Tsirelson's bound for a Bell operator with 5 + 4 observables

Hermitian operators Aᵢ on one system and Bⱼ on another all square to 1. Let E₀ be the least mean of H over all such operators and all states. Does the bound for numbers ±1 still hold?
  (a) H = A₁(B₁ + 2B₂ + 2B₃) + A₂(2B₁ + B₂ − B₃ + 2B₄) + A₃(B₁ + 2B₂ − B₃ − B₄) + A₄(B₁ + 2B₂ − 2B₄) + A₅(B₁ + B₃)
  (b) H = A₁(B₁ + B₂ + B₃) + A₂(2B₁ − 2B₂ − B₃ + B₄) + A₃(B₁ + 2B₂ − 2B₃ + B₄) + A₄(2B₁ + B₂ + B₄) + A₅(B₁ + 2B₃)
  (c) H = A₁(B₁ + 2B₂ + 2B₃) + A₂(2B₁ + 2B₂ − B₃ − B₄) + A₃(2B₁ + 3B₂ − 3B₃ + 2B₄) + A₄(3B₁ − 2B₂ − 2B₄) + A₅(2B₁ − 2B₃)

Bounds are rounded outwards (lower ones down, upper ones up). Percentages come from the rounded numbers as printed.

(a) Write H = Σ AᵢCᵢ. With numbers ±1, the best A's give −Σ|Cᵢ|, and B₁ = 1 loses nothing. The signs of the B's give Σ|Cᵢ| = 13 for ++++, 15 for +++−, 11 for ++−+, 13 for ++−−, 11 for +−++, 7 for +−+−, 11 for +−−+, 5 for +−−−. So classically H ≥ −15.

For operators, with braces for anticommutators,
  C₁² = 9 + 2{B₁, B₂} + 2{B₁, B₃} + 4{B₂, B₃}
  C₂² = 10 + 2{B₁, B₂} − 2{B₁, B₃} + 4{B₁, B₄} − {B₂, B₃} + 2{B₂, B₄} − 2{B₃, B₄}
  C₃² = 7 + 2{B₁, B₂} − {B₁, B₃} − {B₁, B₄} − 2{B₂, B₃} − 2{B₂, B₄} + {B₃, B₄}
  C₄² = 9 + 2{B₁, B₂} − 2{B₁, B₄} − 4{B₂, B₄}
  C₅² = 2 + {B₁, B₃}
Weights are chosen roughly in proportion to 1/√⟨Cᵢ²⟩ at a numerical minimum of ⟨H⟩. The anticommutators cancel or fit into squares: W = 2C₁² + 3C₂² + 3C₃² + 2C₄² + 5C₅² = 97 + 20{B₁, B₂} + 5{B₁, B₄} − {B₂, B₃} − 8{B₂, B₄} − 3{B₃, B₄} = 148 − [(1/3)(B₂ + 3B₃ + 3B₄)² + (1/3)(−5B₁ + 7B₂ + 3B₄)² + (1/69)(23B₁ − 25B₂)² + (19/69)B₂²] ≤ 148. As ⟨AᵢCᵢ⟩² ≤ ⟨Cᵢ²⟩, Cauchy–Schwarz gives ⟨H⟩² ≤ (1/2 + 1/3 + 1/3 + 1/2 + 1/5)·148 = 4144/15, and E₀ ≥ −16.6213.

In a singlet, spin components along unit vectors a and b have the mean product −a·b, so an Aᵢ along Cᵢ gives minus its length. With Pauli matrices Z and X, take B₁ = Z, B₂ = Z, B₃ = (1/2)Z + (√3/2)X, B₄ = −(1/2)Z − (√3/2)X. Then
  C₁ = 4Z + √3 X, of length √19
  C₂ = (3/2)Z − (3√3/2)X, of length 3
  C₃ = 3Z, of length 3
  C₄ = 4Z + √3 X, of length √19
  C₅ = (3/2)Z + (√3/2)X, of length √3
and ⟨H⟩ = −6 − √3 − 2√19 ≤ −16.4498, which breaks the classical bound.

Hence −16.6213 ≤ E₀ ≤ −16.4498, a gap of 12% of the trial state's violation of the classical bound (16.4498 − 15 = 1.4498).

(b) The signs of the B's give Σ|Cᵢ| = 12 for ++++, 10 for +++−, 14 for ++−+, 8 for ++−−, 12 for +−++, 10 for +−+−, 12 for +−−+, 6 for +−−−. So classically H ≥ −14.

For operators,
  C₁² = 3 + {B₁, B₂} + {B₁, B₃} + {B₂, B₃}
  C₂² = 10 − 4{B₁, B₂} − 2{B₁, B₃} + 2{B₁, B₄} + 2{B₂, B₃} − 2{B₂, B₄} − {B₃, B₄}
  C₃² = 10 + 2{B₁, B₂} − 2{B₁, B₃} + {B₁, B₄} − 4{B₂, B₃} + 2{B₂, B₄} − 2{B₃, B₄}
  C₄² = 6 + 2{B₁, B₂} + 2{B₁, B₄} + {B₂, B₄}
  C₅² = 5 + 2{B₁, B₃}
Then W = 4C₁² + 3C₂² + 2C₃² + 3C₄² + 5C₅² = 105 + 2{B₁, B₂} + 4{B₁, B₃} + 14{B₁, B₄} + 2{B₂, B₃} + {B₂, B₄} − 7{B₃, B₄} = 144 − [(1/3)(−2B₁ + 3B₂ − 2B₃ − B₄)² + (1/24)(−16B₁ + 8B₃ + 19B₄)² + 2(B₁ − B₄)² + (5/8)B₄²] ≤ 144. So ⟨H⟩² ≤ (1/4 + 1/3 + 1/2 + 1/3 + 1/5)·144 = 1164/5, and E₀ ≥ −15.2578.

Take B₁ = Z, B₂ = (4/5)Z + (3/5)X, B₃ = −(5/13)Z + (12/13)X, B₄ = (12/13)Z − (5/13)X. Then
  C₁ = (92/65)Z + (99/65)X, of length √18265/65
  C₂ = (111/65)Z − (163/65)X, of length √38890/65
  C₃ = (279/65)Z − (67/65)X, of length √82330/65
  C₄ = (242/65)Z + (14/65)X, of length 2√14690/65
  C₅ = (3/13)Z + (24/13)X, of length 3√65/13
and ⟨H⟩ ≤ −15.1172, which breaks the classical bound.

Hence −15.2578 ≤ E₀ ≤ −15.1172, a gap of 13% of the trial state's violation of the classical bound (15.1172 − 14 = 1.1172).

(c) The signs of the B's give Σ|Cᵢ| = 12 for ++++, 12 for +++−, 20 for ++−+, 20 for ++−−, 8 for +−++, 14 for +−+−, 14 for +−−+, 16 for +−−−. So classically H ≥ −20.

For operators,
  C₁² = 9 + 2{B₁, B₂} + 2{B₁, B₃} + 4{B₂, B₃}
  C₂² = 10 + 4{B₁, B₂} − 2{B₁, B₃} − 2{B₁, B₄} − 2{B₂, B₃} − 2{B₂, B₄} + {B₃, B₄}
  C₃² = 26 + 6{B₁, B₂} − 6{B₁, B₃} + 4{B₁, B₄} − 9{B₂, B₃} + 6{B₂, B₄} − 6{B₃, B₄}
  C₄² = 17 − 6{B₁, B₂} − 6{B₁, B₄} + 4{B₂, B₄}
  C₅² = 8 − 4{B₁, B₃}
Then W = 4C₁² + 2C₂² + C₃² + 2C₄² + 2C₅² = 132 + 10{B₁, B₂} − 10{B₁, B₃} − 12{B₁, B₄} + 3{B₂, B₃} + 10{B₂, B₄} − 4{B₃, B₄} = 179 − [(1/3)(6B₁ − 5B₂ + 2B₃ + 6B₄)² + 6(B₁ + B₃)² + (1/6)(2B₂ + B₃)² + (1/2)B₃²] ≤ 179. So ⟨H⟩² ≤ (1/4 + 1/2 + 1 + 1/2 + 1/2)·179 = 1969/4, and E₀ ≥ −√1969/2 ≥ −22.1868.

Take B₁ = Z, B₂ = (3/5)Z + (4/5)X, B₃ = −Z, B₄ = X. Then
  C₁ = (1/5)Z + (8/5)X, of length √65/5
  C₂ = (21/5)Z + (3/5)X, of length 3√2
  C₃ = (34/5)Z + (22/5)X, of length 2√410/5
  C₄ = (9/5)Z − (18/5)X, of length 9√5/5
  C₅ = 4Z, of length 4
and ⟨H⟩ ≤ −21.9793, which breaks the classical bound.

Hence −22.1868 ≤ E₀ ≤ −21.9793, a gap of 10% of the trial state's violation of the classical bound (21.9793 − 20 = 1.9793).